Exact dimer ground states of a spin-(½, ½, 3/2, 3/2) chain with two dimers per cell

Each cell n ∈ ℤ has spins aₙ, bₙ, cₙ and dₙ of lengths ½, ½, 3/2 and 3/2 (ħ = 1), in that order. With Tₙ = aₙ + bₙ and Uₙ = cₙ + dₙ,

H = D + λV, D = Σₙ [0.5 Tₙ² + 0.5 Uₙ²], V = Σₙ [aₙ₊₁·Tₙ + 2 aₙ₊₁·Uₙ].

Singlets on these dimers have energy 0. Bracket the range −λ₋ ≤ λ ≤ λ₊ in which no state is lower.

Bounds are rounded outwards (lower ones down, upper ones up). Percentages come from the printed bounds.

If C is a spin, or a sum of spins, outside a dimer of total spin T, and has length at most ℓ, then −r T²/2 ≤ C·T ≤ ℓ T²/2, with r = 1 for ℓ = ½ and ℓ + 1 otherwise, the triplet being the worst case. H ≥ 0 as long as each dimer's term in D pays for its terms in λV.

For λ > 0, the terms of V, grouped by dimer, obey aₙ₊₁·Tₙ ≥ −Tₙ²/2 and 2 aₙ₊₁·Uₙ ≥ −2 Uₙ²/2, so λ₊ ≥ 1/2. H is also the sum of the translates of

0.18 T₁² + 0.32 T₂² + 0.5 U₁² + λ[a₂·T₁ + 2 a₂·U₁],

which on a₁…b₂ first turns negative at |λ| = 0.8200 for total spin 0, 0.6874 for 1, 0.7299 for 2 and 1.0899 for 3 (and no sooner for any other), so λ₊ ≥ 0.687.

Any state with ⟨λV⟩ < 0 wins once |λ| > ⟨D⟩/|⟨V⟩|. Trial states that gained little or nothing are left out. As a product state that repeats every cell, couple b₁ with a₂ to a singlet, so that ⟨b₁·a₂⟩ = −3/4; couple c₁ with d₁ to a singlet, so that ⟨c₁·d₁⟩ = −15/4. Per cell this has ⟨D⟩ = 3/4 and ⟨V⟩ = −3/4, so λ₊ ≤ 1. The best state of a finite run, with singlets elsewhere, gives λ₊ ≤ 0.7808 on c₁…b₂ (total spin 1) and 0.7389 on c₁…b₃ (1). Matrix-product states of bond dimension χ give λ₊ ≤ 1.3753/1.8651 ≤ 0.7374 (χ = 16) and 1.2060/1.6384 ≤ 0.7361 (χ = 32). The shares printed above for a₁…b₂ are rounded, so its optimized bound below is higher. Sharing each term among its copies in a cluster, equally or optimally, gives these lower bounds on λ₊:

best cluster tried of each length | equal shares | optimized | short of 0.7361 by | time
a₁…a₂ | 0.4999 | 0.4999 | 32% | 0.03 s
a₁…b₂ | 0.651 | 0.688 | 6.5% | 0.04 s
a₁…c₂ | 0.651 | 0.688 | 6.5% | 0.08 s
c₁…b₃ | 0.636 | 0.697 | 5.3% | 0.8 s
b₁…b₃ | 0.636 | 0.697 | 5.3% | 4 s

So 0.697 ≤ λ₊ ≤ 0.7361. The lower bound comes from the row c₁…b₃, and the upper from the state with χ = 32, by separate certificates that are not printed.

For λ < 0, the terms of −V, grouped by dimer, obey −aₙ₊₁·Tₙ ≥ −(1/2) Tₙ²/2 and −2 aₙ₊₁·Uₙ ≥ −Uₙ²/2, so λ₋ ≥ 1. H is also the sum of the translates of

0.275 T₁² + 0.225 T₂² + 0.5 U₁² + λ[a₂·T₁ + 2 a₂·U₁],

which on a₁…b₂ first turns negative at |λ| = 1.1374 for total spin 1, 1.1453 for 2, 1.3333 for 3 and 1.6000 for 4 (and no sooner for any other), so λ₋ ≥ 1.137.

As a product state that repeats every cell, point a₁, b₁, c₁, d₁ up. Per cell this has ⟨D⟩ = 7 and ⟨V⟩ = 7/2, so λ₋ ≤ 2. Finite runs give λ₋ ≤ 1.2808 on c₁…b₂ (total spin 1) and 1.2231 on c₁…b₃ (1). Matrix-product states give λ₋ ≤ 1.3172/1.1123 ≤ 1.1843 (χ = 8) and 1.3192/1.1225 ≤ 1.1753 (χ = 16). The shares printed above for a₁…b₂ are rounded, so its optimized bound below is higher. Clusters give these lower bounds on λ₋:

best cluster tried of each length | equal shares | optimized | short of 1.1753 by | time
a₁…a₂ | 0.9999 | 0.9999 | 15% | 0.02 s
a₁…b₂ | 1.123 | 1.140 | 3.0% | 0.03 s
c₁…a₃ | 0.9999 | 1.144 | 2.7% | 0.2 s
c₁…b₃ | 1.110 | 1.1539 | 1.8% | 0.7 s
b₁…b₃ | 1.110 | 1.1539 | 1.8% | 4 s

So 1.1539 ≤ λ₋ ≤ 1.1753. The lower bound comes from the row c₁…b₃, and the upper from the state with χ = 16, by separate certificates that are not printed.